Densest packings on the stuffed honeycomb lattice that avoid given separations

The infinite stuffed honeycomb lattice consists of the integer points (x, y), of type A where x − y is divisible by 3 and B elsewhere, with metric R² = x² + xy + y². Each site has an occupation n = 0 or 1. Pairs fall into symmetry classes, and no two particles may form a pair of an excluded class.

class | R² | example | pairs per site
1 | 1 | (0,0) to (1,0), A–B | 2
1′ | 1 | (1,0) to (0,1), B–B | 1
2 | 3 | (2,0) to (0,1), B–B | 2
2′ | 3 | (0,0) to (1,1), A–A | 1
3 | 4 | (0,0) to (2,0), A–B | 2
3′ | 4 | (−1,0) to (1,0), B–B | 1
4 | 7 | (0,0) to (2,1), A–B | 4
4′ | 7 | (−2,0) to (0,1), B–B | 2

Bound the greatest density θ of this hard-core gas, over all configurations, when the excluded classes are {1, 1′, 2, 2′, 3}, {1, 1′, 2, 2′, 3, 3′}, {1, 1′, 2, 2′, 3, 3′, 4} or {1, 1′, 2, 2′, 3, 3′, 4, 4′}.

An inequality that holds in every state of a small cluster can be averaged over all the cluster's symmetry images. That makes it a linear constraint on θ = ⟨n⟩ in any configuration, periodic or not. Below, a, b, c, … are the values on a cluster's sites, in order, and brackets give the classes of their pairs. In terms of the densities on each type of site, θ = (θ_A + 2θ_B)/3.

Excluding {1, 1′, 2, 2′, 3}.
On the pair a (1,0), b (0,1) [types BB; excluded], ⟨(1−a)(1−b)⟩ = 1 − 2θ_B ≥ 0. Hence θ ≤ 2/3.
On (0,0), (1,1) [types AA; excluded], ⟨(1−a)(1−b)⟩ = 1 − 2θ_A ≥ 0. With the constraints so far, θ ≤ 1/2.
On the 6-site cluster a (1,−1), b (0,0), c (1,0), d (2,0), e (0,1), f (1,1) [types BABBBA; all pairs excluded], only one particle fits, so 1 − 2θ_A − 4θ_B ≥ 0. With the constraints so far, θ ≤ 1/6.
With particles only at (0,1), (2,1), with periods (2,2), (−2,4) (12-site 2×2 cell), θ = 1/6 is attained.

Excluding {1, 1′, 2, 2′, 3, 3′}.
On the centred hexagon a (1,−1), b (2,−1), c (0,0), d (1,0), e (2,0), f (0,1), g (1,1) [types BAABBBA; all pairs excluded], only one particle fits, so 1 − 3θ_A − 4θ_B ≥ 0. That gains nothing yet.
On the centred hexagon a (1,0), b (2,0), c (0,1), d (1,1), e (2,1), f (0,2), g (1,2) [types BBBABBB; all pairs excluded], only one particle fits, so 1 − θ_A − 6θ_B ≥ 0. With the constraints so far, θ ≤ 1/7.
With particles only where x − 2y ≡ 0 mod 7 (21-site √7×√7 cell), θ = 1/7 is attained.

Excluding {1, 1′, 2, 2′, 3, 3′, 4}.
On a (2,−1), b (0,0), c (1,0), d (2,0), e (0,1), f (1,1), g (2,1), k (0,2), l (1,2) [types AABBBABBB; all pairs excluded], only one particle fits, so 1 − 3θ_A − 6θ_B ≥ 0. With the constraints so far, θ ≤ 1/9.
With particles only at (0,1), with periods (3,0), (0,3) (9-site √3×√3 cell), θ = 1/9 is attained.

Excluding {1, 1′, 2, 2′, 3, 3′, 4, 4′}. The bound θ ≤ 1/9 still holds.
With the same packing, θ = 1/9 is attained.

excluded classes | sites in the largest cluster that the bound uses | upper bound | packing's density | gap relative to that density
{1, 1′, 2, 2′, 3} | 6 | 1/6 | 1/6 | 0
{1, 1′, 2, 2′, 3, 3′} | 7 | 1/7 | 1/7 | 0
{1, 1′, 2, 2′, 3, 3′, 4} | 9 | 1/9 | 1/9 | 0
{1, 1′, 2, 2′, 3, 3′, 4, 4′} | 9 | 1/9 | 1/9 | 0